Mean-field theory and entanglement in the XY model in a field on a star with four arms

Each site has a spin ½ with Pauli matrices X, Y, Z, and a string is a product of these. Is the lowest energy of a product of single-site states also a lower bound on the lowest eigenvalue E₀?
  (a) H = 3X₁X₂ + 3X₁X₃ + 3X₁X₄ + 3X₁X₅ + 4Y₁Y₂ + 4Y₁Y₃ + 4Y₁Y₄ + 4Y₁Y₅ − 2X₁ − 3X₂ − 3X₃ − 3X₄ − 3X₅
  (b) H = −X₁X₂ − X₁X₃ − X₁X₄ − X₁X₅ − 2Y₁Y₂ − 2Y₁Y₃ − 2Y₁Y₄ − 2Y₁Y₅ − 2X₁ − X₂ − X₃ − X₄ − X₅

Bounds are rounded outwards (lower ones down, upper ones up). Percentages come from the rounded numbers as printed.

(a) Such a product, with Bloch vectors (xᵢ, yᵢ, zᵢ), has the energy E = 3x₁x₂ + 3x₁x₃ + 3x₁x₄ + 3x₁x₅ + 4y₁y₂ + 4y₁y₃ + 4y₁y₄ + 4y₁y₅ − 2x₁ − 3x₂ − 3x₃ − 3x₄ − 3x₅. Each vector has length at most 1, so with one Lagrange multiplier for each site,
  L = 11(x₁² + y₁²) + 6(x₂² + y₂²) + 6(x₃² + y₃²) + 6(x₄² + y₄²) + 6(x₅² + y₅²) ≤ 35,
and completing the squares gives
  2E + L + 46/5 = (2/3)(2y₁ + 3y₂)² + (2/3)(2y₁ + 3y₃)² + (2/3)(2y₁ + 3y₄)² + (1/3)(3y₁ + 4y₅)² + (2/3)y₅² + (3/2)(x₁ + 2x₂ − 1)² + (3/2)(x₁ + 2x₃ − 1)² + (3/2)(x₁ + 2x₄ − 1)² + (3/2)(x₁ + 2x₅ − 1)² + (1/5)(5x₁ + 4)².
So every product of single-site states, and every mixture of them, has E ≥ −(35 + 46/5)/2 = −221/10 = −22.1.

Now allow entanglement, and start from the state with X₂ = X₄ = X₅ = 1, X₁X₃ = Y₁Y₃ = −1. With c = cos θ and s = sin θ, U = exp(iθG/2) has U†PU = cP + i·sPG if P anticommutes with G. Apply U in turn for
  G = Z₁Y₃, c₁ = 3/5, s₁ = 4/5
  G = Y₁Z₄, c₂ = 12/13, s₂ = 5/13
  G = Y₁Z₂, c₃ = 12/13, s₃ = 5/13
  G = Y₁Z₅, c₄ = 12/13, s₄ = 5/13
Only products of the fixed strings have nonzero means in the starting state, so ⟨X₁X₂⟩ = −s₁c₂c₄ = −576/845, ⟨X₁X₃⟩ = −c₂c₃c₄ = −1728/2197, ⟨X₁X₄⟩ = −s₁c₃c₄ = −576/845, ⟨X₁X₅⟩ = −s₁c₂c₃ = −576/845, ⟨Y₁Y₂⟩ = −s₃ = −5/13, ⟨Y₁Y₃⟩ = −c₁ = −3/5, ⟨Y₁Y₄⟩ = −s₂ = −5/13, ⟨Y₁Y₅⟩ = −s₄ = −5/13, ⟨X₁⟩ = −s₁c₂c₃c₄ = −6912/10985, ⟨X₂⟩ = c₃ = 12/13, ⟨X₃⟩ = s₁ = 4/5, ⟨X₄⟩ = c₂ = 12/13, ⟨X₅⟩ = c₄ = 12/13. This gives ⟨H⟩ = 3·(−576/845) + 3·(−1728/2197) + 3·(−576/845) + 3·(−576/845) + 4·(−5/13) + 4·(−3/5) + 4·(−5/13) + 4·(−5/13) − 2·(−6912/10985) − 3·(12/13) − 3·(4/5) − 3·(12/13) − 3·(12/13) ≤ −24.9591. That is 13% deeper than the bound on products. So mean-field theory gives no lower bound, and every ground state is entangled.

On any set of mutually anticommuting strings P, Σ⟨P⟩² ≤ 1, because the operator Σ⟨P⟩P has the mean Σ⟨P⟩² and squares to that same number. These inequalities can be added with weights. The weighted sets
  2 × {Y₁Y₂, X₁}
  3 × {Y₁Y₂, X₂}
  2 × {X₁X₃, Y₁Y₂}
  3 × {X₁X₂, Y₁Y₃}
  3 × {Y₁Y₃, X₃}
  3 × {Y₁Y₄, X₄}
  3 × {X₁X₅, Y₁Y₄}
  1 × {X₁X₃, Y₁Y₅}
  3 × {X₁X₄, Y₁Y₅}
  3 × {Y₁Y₅, X₅}
add up to 3⟨X₁X₂⟩² + 3⟨X₁X₃⟩² + 3⟨X₁X₄⟩² + 3⟨X₁X₅⟩² + 7⟨Y₁Y₂⟩² + 6⟨Y₁Y₃⟩² + 6⟨Y₁Y₄⟩² + 7⟨Y₁Y₅⟩² + 2⟨X₁⟩² + 3⟨X₂⟩² + 3⟨X₃⟩² + 3⟨X₄⟩² + 3⟨X₅⟩² ≤ 26. By Cauchy–Schwarz, with each squared coupling divided by its coefficient in that sum,
  ⟨H⟩² ≤ 26·(9/3 + 9/3 + 9/3 + 9/3 + 16/7 + 16/6 + 16/6 + 16/7 + 4/2 + 9/3 + 9/3 + 9/3 + 9/3) = 19604/21,
so all states have ⟨H⟩ ≥ −30.5537.

Hence −30.5537 ≤ E₀ ≤ −24.9591, a gap of 22% of the trial energy's depth below the spectrum's mean (at 0). Numerically (uncertified) E₀ ≈ −25.3395, so the lower bound has 93% of the slack.

(b) Here E = −x₁x₂ − x₁x₃ − x₁x₄ − x₁x₅ − 2y₁y₂ − 2y₁y₃ − 2y₁y₄ − 2y₁y₅ − 2x₁ − x₂ − x₃ − x₄ − x₅. With
  L = (15/2)(x₁² + y₁²) + (5/2)(x₂² + y₂²) + (5/2)(x₃² + y₃²) + (5/2)(x₄² + y₄²) + (5/2)(x₅² + y₅²) ≤ 35/2,
we have
  2E + L + 224/59 = (1/10)(−4y₁ + 5y₂)² + (1/10)(−4y₁ + 5y₃)² + (1/10)(−4y₁ + 5y₄)² + (1/10)(−4y₁ + 5y₅)² + (11/10)y₁² + (1/10)(−2x₁ + 5x₂ − 2)² + (1/10)(−2x₁ + 5x₃ − 2)² + (1/10)(−2x₁ + 5x₄ − 2)² + (1/10)(−2x₁ + 5x₅ − 2)² + (1/590)(59x₁ − 36)².
So every product of single-site states has E ≥ −(35/2 + 224/59)/2 = −2513/236 ≥ −10.6484.

Now allow entanglement, and start from the state with X₁ = X₂ = X₃ = X₄ = X₅ = 1. Apply U in turn for
  G = Z₁Y₄, c₁ = 24/25, s₁ = −7/25
  G = Y₁Z₂, c₂ = 24/25, s₂ = −7/25
  G = Y₁Z₃, c₃ = 24/25, s₃ = −7/25
  G = Y₁Z₅, c₄ = 12/13, s₄ = −5/13
Then ⟨X₁X₂⟩ = c₁c₃c₄ = 6912/8125, ⟨X₁X₃⟩ = c₁c₂c₄ = 6912/8125, ⟨X₁X₄⟩ = c₂c₃c₄ = 6912/8125, ⟨X₁X₅⟩ = c₁c₂c₃ = 13824/15625, ⟨Y₁Y₂⟩ = −s₂ = 7/25, ⟨Y₁Y₃⟩ = −s₃ = 7/25, ⟨Y₁Y₄⟩ = −s₁ = 7/25, ⟨Y₁Y₅⟩ = −s₄ = 5/13, ⟨X₁⟩ = c₁c₂c₃c₄ = 165888/203125, ⟨X₂⟩ = c₂ = 24/25, ⟨X₃⟩ = c₃ = 24/25, ⟨X₄⟩ = c₁ = 24/25, ⟨X₅⟩ = c₄ = 12/13. This gives ⟨H⟩ = −6912/8125 − 6912/8125 − 6912/8125 − 13824/15625 − 2·(7/25) − 2·(7/25) − 2·(7/25) − 2·(5/13) − 2·(165888/203125) − 24/25 − 24/25 − 24/25 − 12/13 ≤ −11.3225. That is 6.3% deeper than the bound on products, so the ground state is entangled.

The weighted sets
  3 × {Y₁Y₂, X₁}
  2 × {Y₁Y₂, X₂}
  2 × {X₁X₂, Y₁Y₃}
  1 × {Y₁Y₃, X₁}
  2 × {Y₁Y₃, X₃}
  1 × {X₁X₃, Y₁Y₄}
  2 × {Y₁Y₄, X₄}
  2 × {X₁X₅, Y₁Y₄}
  1 × {X₁X₃, Y₁Y₅}
  2 × {X₁X₄, Y₁Y₅}
  2 × {Y₁Y₅, X₅}
add up to 2⟨X₁X₂⟩² + 2⟨X₁X₃⟩² + 2⟨X₁X₄⟩² + 2⟨X₁X₅⟩² + 5⟨Y₁Y₂⟩² + 5⟨Y₁Y₃⟩² + 5⟨Y₁Y₄⟩² + 5⟨Y₁Y₅⟩² + 4⟨X₁⟩² + 2⟨X₂⟩² + 2⟨X₃⟩² + 2⟨X₄⟩² + 2⟨X₅⟩² ≤ 20. By Cauchy–Schwarz,
  ⟨H⟩² ≤ 20·(1/2 + 1/2 + 1/2 + 1/2 + 4/5 + 4/5 + 4/5 + 4/5 + 4/4 + 1/2 + 1/2 + 1/2 + 1/2) = 164,
so all states have ⟨H⟩ ≥ −2√41 ≥ −12.8063.

Hence −12.8063 ≤ E₀ ≤ −11.3225, a gap of 13% of the trial energy's depth below the spectrum's mean (at 0). Numerically E₀ ≈ −11.5389, so the lower bound has 85% of the slack.